Spin-3/2 Ising model on the triangular bilayer, with J₁, J₁′, h and D

The infinite triangular bilayer consists of the integer points (x, y, z) with z = 0 or 1, with metric R² = x² + xy + y² + z². Each site has a doubled spin S = ±1 or ±3, and H = Σ J SᵢSⱼ + Σ D Sᵢ² − Σ h Sᵢ, counting each pair once, with couplings labelled by symmetry class.

class | R² | example | pairs per site
1 | 1 | (0,0,0) to (1,0,0), Δz = 0 | 3
1′ | 1 | (0,0,0) to (0,0,1), Δz = ±1 | 1/2

Bound the ground-state energy per site, E₀, for (J₁, J₁′, h, D) = (4, −1, 65, 3), (3, 2, 52, 3), (3, 2, 5, 3) and (4, 4, 29, 7).

With spatial averages M = ⟨S⟩, Q = ⟨S²⟩ and C = ⟨SᵢSⱼ⟩, the energy per site is E = 3J₁C₁ + (1/2)J₁′C₁′ − hM + DQ. An inequality that holds in every state of a small cluster can be averaged over all the cluster's symmetry images. That makes it a linear constraint on these moments in any configuration, periodic or not. Below, a, b, c, … are the values on a cluster's sites, in order, and brackets give the classes of their pairs. Each step adds a constraint that the last optimum violates, and minimizes E again. The steps were picked from a wider search, with the final certificate known.

For (4, −1, 65, 3), E = −65M + 3Q + 12C₁ − (1/2)C₁′. Term by term, E ≥ −609/2 at the moments (M, Q, C₁, C₁′) = (3, 1, −9, 9).
On the site a (0,0,0), ⟨(a−2)²⟩ = 4 − 4M + Q ≥ 1, as the sum is odd, so L₁ = 3 − 4M + Q ≥ 0. It was −8 at the last optimum; now linear programming gives E ≥ −561/2 at (3, 9, −9, 9).
On (0,0,0), (1,0,0) [in class 1], (a+b−3)² ≥ 1 gives L₂ = 4 − 6M + Q + C₁ ≥ 0. It was −14; now E ≥ −773/6 at (2/3, 9, −9, 9).
On the sites of L₂, (a+b−1)² ≥ 1 gives L₃ = −2M + Q + C₁ ≥ 0. It was −4/3; now E ≥ −253/2 at (1, 9, −7, 9).
On the sites of L₂, −3a − 3b + ab ≥ −9 in all 4² states, so L₄ = 9 − 6M + C₁ ≥ 0. It was −4; now E ≥ −181/2 at (1, 5, −3, 9).
On (0,0,0), (0,0,1) [in class 1′], (a−b+1)² ≥ 1 gives L₅ = Q − C₁′ ≥ 0. It was −4; now E ≥ −177/2 at (1, 5, −3, 5).
On the equilateral triangle a (0,0,0), b (1,0,0), c (0,1,0) [all pairs in class 1], (a+b+c−4)² ≥ 1 gives L₆ = 5 − 8M + Q + 2C₁ ≥ 0. It was −4; now E ≥ −163/2 at (2, 5, 3, 5).
On the sites of L₆, (a+b+c−6)² ≥ 1 gives L₇ = 35 − 36M + 3Q + 6C₁ ≥ 0. It was −4; now E ≥ −161/2 at (5/3, 19/3, 1, 19/3).
The certificate is E + 161/2 = 7L₄ + (1/2)L₅ + (7/4)L₆ + (1/4)L₇, in which no term is negative. From above, a search of periodic cells suggests S = −1 where x − y ≡ 0 mod 3; otherwise S = +3 (6-site cell). Per cell SᵢSⱼ sums to 18 over 18 and 19 over 3 pairs, which matches the optimum, so E₀ = −161/2.
Relative to the ordering energy (a uniformly random configuration’s energy minus this one’s), 15 + 161/2 = 191/2, the gap went 235%, 209%, 51%, 48%, 10%, 8.4%, 1.0%, 0, and dropping one constraint reopens it to 9.8% (L₄), 1.4% (L₅), 7.3% (L₆) or 1.0% (L₇). The simpler choice of S = +3 everywhere has moments (3, 9, 9, 9), so the certificate's nonzero terms are L₆ = 8 and L₇ = 8, and it lies (7/4)·8 + (1/4)·8 = 16 above the lower bound.

For (3, 2, 52, 3), E = −52M + 3Q + 9C₁ + C₁′. With L₁ to L₇, E ≥ −203/3 at (5/3, 19/3, 1, −9).
On the sites of L₅, −3a − 3b + ab ≥ −9 in all 4² states, so L₈ = 9 − 6M + C₁′ ≥ 0. It was −10; now E ≥ −173/3 at (5/3, 19/3, 1, 1).
The certificate is E + 173/3 = 3L₄ + 2L₆ + (1/3)L₇ + L₈. Take S = −1 where x − y − z ≡ 0 mod 3; otherwise S = +3 (6-site cell). Per cell SᵢSⱼ sums to 18 over 18 and 3 over 3 pairs, which matches the optimum, so E₀ = −173/3.
Relative to the ordering energy, 15 + 173/3 = 218/3, the gap went 14%, 0, and dropping one constraint reopens it to 5.5% (L₄), 11% (L₆), 1.8% (L₇) or 14% (L₈). As Q = 19/3 − 2L₄ + (1/3)L₇, any configuration within ε of E₀ has 19/3 − (2/3)ε ≤ Q ≤ 19/3 + ε.

For (3, 2, 5, 3), E = −5M + 3Q + 9C₁ + C₁′. With L₁ to L₈, E ≥ −66 at (−3, 3, −9, −9).
On the sites of L₅, (a+b+1)² ≥ 1 gives L₉ = 2M + Q + C₁′ ≥ 0. It was −12; now E ≥ −61 at (−2/3, 23/3, −9, −19/3).
On the sites of L₆, (a+b+c)² ≥ 1 gives L₁₀ = −1 + 3Q + 6C₁ ≥ 0. It was −32; now E ≥ −21 at (0, 9, −13/3, −9).
On the sites of L₆, ab + ac + bc ≥ −9 in all 4³ states, so L₁₁ = 3 + C₁ ≥ 0. It was −4/3; now E ≥ −50/3 at (1/3, 19/3, −3, −7).
On the sites of L₅, (a+b−1)² ≥ 1 gives L₁₂ = −2M + Q + C₁′ ≥ 0. It was −4/3; now E ≥ −49/3 at (2/3, 19/3, −3, −5).
On the sites of L₆, (a+b+c−2)² ≥ 1 gives L₁₃ = 1 − 4M + Q + 2C₁ ≥ 0. It was −4/3; now E ≥ −46/3 at (1/3, 19/3, −3, −17/3).
The certificate is E + 46/3 = (5/12)L₁₀ + 5L₁₁ + L₁₂ + (3/4)L₁₃. Take S = −3 at (0,0,0), (0,1,1); S = +3 at (0,1,0), (0,0,1); otherwise S = +1, with periods (1,1,0), (−1,2,0) (6-site cell). Per cell SᵢSⱼ sums to −54 over 18 and −17 over 3 pairs, which matches the optimum, so E₀ = −46/3.
Relative to the ordering energy, 15 + 46/3 = 91/3, the gap went 167%, 151%, 19%, 4.4%, 3.3%, 0, and dropping one constraint reopens it to 8.8% (L₁₀), 19% (L₁₁), 4.4% (L₁₂) or 3.3% (L₁₃). For general couplings the multipliers are (4D − J₁′ − h)/12 on L₁₀, 3J₁ + J₁′ − 2D on L₁₁, J₁′/2 on L₁₂ and (h − J₁′)/4 on L₁₃. Varying D alone, the proof holds for 7/4 ≤ D ≤ 11/2.

For (4, 4, 29, 7), E = −29M + 7Q + 12C₁ + 2C₁′. With L₁ to L₁₃, E ≥ −27/2 at (1/2, 7, −3, −6).
On a cluster of 5 sites, optimized weights (not listed), checked on all 4⁵ states, give L₁₄ = 113 − 116M + 25Q + 36C₁ + 22C₁′ ≥ 0. It was −10; now E ≥ −13 at (2/3, 19/3, −7/3, −5).
The certificate is E + 13 = (1/4)L₈ + (13/20)L₁₂ + (51/10)L₁₃ + (1/20)L₁₄. Take S = −3 at (0,0,0); S = −1 at (1,0,1), (0,1,1); otherwise S = +3, with periods (1,1,0), (−1,2,0) (6-site cell). Per cell SᵢSⱼ sums to −42 over 18 and −15 over 3 pairs, which matches the optimum, so E₀ = −13.
Relative to the ordering energy, 35 + 13 = 48, the gap went 1.0%, 0, and dropping one constraint reopens it to 0.69% (L₈), 4.7% (L₁₂), 13% (L₁₃) or 1.0% (L₁₄). As C₁ = −7/3 − (1/2)L₈ − (29/30)L₁₂ − (7/10)L₁₃ + (1/15)L₁₄, any configuration within ε of E₀ has −7/3 − 2ε ≤ C₁ ≤ −7/3 + (4/3)ε.

The searches whose results were kept took 0.3 s.